Nine neutrons in the 0k17/2 shell with a Gaussian force: bounds on the lowest I = 17/2 level

Nine neutrons occupy one j = 17/2 orbit, a finite basis of 18 states. In MeV,
H = −2 n₀ − 1.67 n₂ − 1.19 n₄ − 0.8 n₆ − 0.55 n₈ − 0.4 n₁₀ − 0.3 n₁₂ − 0.22 n₁₄ − 0.16 n₁₆,
where n_J counts the pairs of angular momentum J = 0, 2, …, 16. The pair energies come, scaled and rounded, from an attraction ∝ exp(−r²/μ²) that acts only in even partial waves, with μ = 1.5 in units of the oscillator length. Bound E, the lowest of the 82 levels with total spin I = 17/2.

After allowing for any numerical error, bounds are rounded outwards (lower ones down, upper ones up), and the certificate's collected terms down. Gaps and percentages come from the printed numbers.

⟨H⟩ depends only on the mean n_J ≥ 0, so minimizing it under any conditions that every state obeys bounds E from below. There are 9·8/2 = 36 pairs, so E ≥ 36·(−2) = −72. Written as a sum over pairs, I² fixes X = 6 n₂ + 20 n₄ + 42 n₆ + 72 n₈ + 110 n₁₀ + 156 n₁₂ + 210 n₁₄ + 272 n₁₆ at I(I + 1) + 9·7·j(j + 1) = 323/4 + 20349/4 = 5168. These sum rules give −37.04, at n₀ = 17 and n₁₆ = 19.

The square of the rank-k multipole operator (k = 2, …, 17) can't be negative. Recoupled into pairs, it is G_k = 9 + 2 Σ R_k(J) n_J ≥ 0, with R_k(J) = −18{17/2 17/2 J; 17/2 17/2 k} (a 6j symbol). With v particles unpaired (the seniority), the quasi-spin Casimir gives n₀ = (9 − v)(11 − v)/36. The levels divide into 1 with v = 1, 2 with v = 3, 16 with v = 5, 38 with v = 7 and 25 with v = 9, so n₀ ≤ 20/9.

Of these 17 inequalities the minimum violates nine. Each step imposes the violated one that raises the bound most. Only the closest runners-up are named, and bounds come from the unrounded minima.
1. G₁₇ ≈ 9 − 2 n₀ − 1.4316 n₂ − 0.6507 n₄ − 0.1839 n₆ − 0.0311 n₈ − 0.003 n₁₀ − 0.0001 n₁₂ − 3×10⁻⁶ n₁₄ − 2×10⁻⁸ n₁₆ is −25.0 there. Imposing G₁₇ ≥ 0 gives E ≥ −22.51, at n₄ ≈ 11.804, n₆ ≈ 7.171 and n₁₆ ≈ 17.025. In its place, G₃ (which was −33) would give −23.95, G₅ (which was −43) would give −28.89 and G₇ (which was −34) would give −30.59.
2. G₆ ≈ 9 + 2 n₀ + 0.6347 n₂ − 0.7703 n₄ − 0.4437 n₆ + 0.6201 n₈ + 0.2212 n₁₀ − 0.6705 n₁₂ + 0.518 n₁₄ − 0.7248 n₁₆ is −15.6 there. Imposing G₆ ≥ 0 gives E ≥ −21.57, at n₀ ≈ 3.07, n₆ ≈ 15.53, n₁₄ ≈ 3.51 and n₁₆ ≈ 13.90. In its place, G₃ (which was −5.1) would give −21.82, G₄ (which was −10) would give −21.85 and G₁₆ (which was −6.6) would give −22.06.
3. G₄ = 9 + (14212 n₀ + 9229 n₂ + 763 n₄ − 5474 n₆ − 5126 n₈ + 935 n₁₀ + 5489 n₁₂ + 440 n₁₄ − 6256 n₁₆)/7106 is −8.8 there. Imposing G₄ ≥ 0 gives E ≥ −21.49, at n₀ ≈ 0.909, n₄ ≈ 9.39, n₆ ≈ 5.84, n₁₄ ≈ 10.78 and n₁₆ ≈ 9.08. In its place, G₉ (which was −11) would give −21.53.
4. G₃ = 9 − (9044 n₀ + 7091 n₂ + 3241 n₄ − 994 n₆ − 3766 n₈ − 3595 n₁₀ − 329 n₁₂ + 3640 n₁₄ + 1904 n₁₆)/4522 is −10.8 there. Imposing G₃ ≥ 0 gives E ≥ −21.01, at n₀ ≈ 1.37, n₄ ≈ 9.42, n₈ ≈ 3.38, n₁₀ ≈ 6.44, n₁₄ ≈ 2.52 and n₁₆ ≈ 12.86. In its place, G₁₆ (which was −1.7) would give −21.37.
5. G₅ ≈ 9 − 2 n₀ − 0.983 n₂ + 0.4206 n₄ + 0.8345 n₆ + 0.0042 n₈ − 0.7209 n₁₀ − 0.0181 n₁₂ + 0.707 n₁₄ − 0.9303 n₁₆ is −4.6 there. Imposing G₅ ≥ 0 gives E ≥ −20.86, at n₀ ≈ 2.95, n₄ ≈ 2.43, n₆ ≈ 7.69, n₈ ≈ 3.59, n₁₂ ≈ 5.42, n₁₄ ≈ 1.52 and n₁₆ ≈ 12.40. In its place, G₈ (which was −2.4) would give −21.00.
6. G₇ ≈ 9 − 2 n₀ − 0.2706 n₂ + 0.8762 n₄ − 0.1587 n₆ − 0.5775 n₈ + 0.556 n₁₀ − 0.1241 n₁₂ − 0.1484 n₁₄ − 0.4522 n₁₆ is −4.6 there. Imposing G₇ ≥ 0 gives E ≥ −20.72, at n₀ ≈ 2.76, n₄ ≈ 2.34, n₆ ≈ 9.31, n₁₀ ≈ 3.89, n₁₂ ≈ 3.05, n₁₄ ≈ 2.60 and n₁₆ ≈ 12.06. In its place, G₁₅ (which was −2.5) would give −20.79.
7. G₉ = 9 − (222870 n₀ − 47265 n₂ − 38985 n₄ + 72885 n₆ − 66921 n₈ + 48371 n₁₀ − 43813 n₁₂ + 78416 n₁₄ + 11084 n₁₆)/111435 is −5.3 there. Imposing G₉ ≥ 0 gives E ≥ −20.69, at n₀ ≈ 2.45, n₄ ≈ 3.81, n₆ ≈ 6.75, n₈ ≈ 2.43, n₁₀ ≈ 2.38, n₁₂ ≈ 3.68, n₁₄ ≈ 2.40 and n₁₆ ≈ 12.11. In its place, G₁₅ (which was −1.6) would give −20.69.
8. Imposing n₀ ≤ 20/9 gives E ≥ −20.68, at n₀ = 20/9, n₂ ≈ 0.5068, n₄ ≈ 3.285, n₆ ≈ 7.153, n₈ ≈ 2.183, n₁₀ ≈ 2.489, n₁₂ ≈ 3.640, n₁₄ ≈ 2.414 and n₁₆ ≈ 12.107.
Now all 17 hold, and G₁₇ is no longer tight. For a certificate, subtract the conditions with rounded multipliers, collect terms, and give all 36 pairs the lowest coefficient:
H ≥ H − 0.03344 G₆ − 0.07301 G₄ − 0.3293 G₃ − 0.1582 G₅ − 0.03623 G₇ − 0.003744 G₉ − 0.02191 (20/9 − n₀) − 0.005027 (X − 5168)
≥ 20.2255 − 1.1361 n₀ − 1.1362 n₂ − 1.1363 n₄ − 1.1363 n₆ − 1.1363 n₈ − 1.1363 n₁₀ − 1.1363 n₁₂ − 1.1363 n₁₄ − 1.1363 n₁₆
≥ 20.2255 − 36·1.1363 ≥ −20.69. The unrounded certificate, which isn't printed, proves the stronger −20.68.
Leaving out one group at a time, the linear program falls to −32.25 without the odd-rank G_k, to −21.61 without the even-rank G_k and to −20.69 without seniority.

Trial states in this sector bound E from above. The one of seniority 1, with n_J ≈ 2.22, 1.11, 2.00, 2.89, 3.78, 4.67, 5.56, 6.44, 7.33, gives E ≤ −19.19. One of greatest G₂, with n_J ≈ 1.18, 1.08, 3.62, 3.81, 3.92, 3.91, 4.09, 5.40, 8.99, gives E ≤ −19.09. The best I = 17/2 vector in 1,292 determinants (50 ms), with n_J ≈ 1.93, 0.93, 2.81, 3.45, 3.87, 4.18, 4.65, 5.77, 8.41, gives E ≤ −19.34. The best vector's excess of 1.35 MeV over −20.69 comes from the certificate's terms (multiplier times value in the unrounded state), led by 0.07301·6.03 for G₄ (33%), 0.3293·1.11 for G₃ (27%), 0.03344·6.86 for G₆ (17%), 0.1582·1.45 for G₅ (17%) and 0.03623·1.66 for G₇ (4%). The other 2% is rounding and smaller terms.

For O of the form a†a†a† (T1) or a†a†a (T2), the three-body terms of O†O + OO† ≥ 0 cancel, which leaves 46 matrix conditions on the n_J, of size ≤ 9. Step 8 violates 32, above all T2 at rank 11/2. That one implies 13 n₀ + 19 n₂ + 14 n₄ + 10 n₆ + 19 n₈ + 14 n₁₀ + 3 n₁₂ + 84 n₁₄ − 69 n₁₆ ≥ 0, where step 8 has −389, and this cut alone gives −20.42. With all 46, a minimum (uncertified) has n_J ≈ 2.22, 0.68, 3.26, 3.42, 3.90, 3.88, 4.12, 5.58, 8.95.
conditions | E ≥ | gap | time
sum rules | −37.04 | 545% | <1 ms
linear program | −20.68 | 41% | 2 ms
+ T1 | −20.15 | 25% | 20 ms
+ T2 | −19.79 | 14% | 70 ms
Gaps to the upper bound are shares of the 3.25 MeV of binding below −16.09, the mean energy of all states. So −19.79 ≤ E ≤ −19.34 MeV, with the lower bound from the T2 row, whose own certificate isn't printed.

Nearby spins have these numbers of levels, two lower bounds and upper bound.
I | levels | linear program | + T1, T2 | E ≤
9/2 | 56 | −20.95 | −19.94 | −19.38
11/2 | 62 | −20.89 | −19.89 | −19.47
13/2 | 69 | −20.83 | −19.83 | −19.51
15/2 | 76 | −20.75 | −19.76 | −19.47
17/2 | 82 | −20.68 | −19.79 | −19.34
19/2 | 82 | −20.57 | −19.58 | −19.13
21/2 | 88 | −20.46 | −19.48 | −19.04
23/2 | 86 | −20.35 | −19.37 | −18.79
The ground state lies at or below −19.51. Run on all 40 possible spins, listed or not, the linear program leaves I ≤ 33/2 for it, the least bound among the rest being −19.44 at I = 35/2. Adding T1 and T2 leaves I ≤ 19/2, the least bound among the rest being −19.48 at I = 21/2.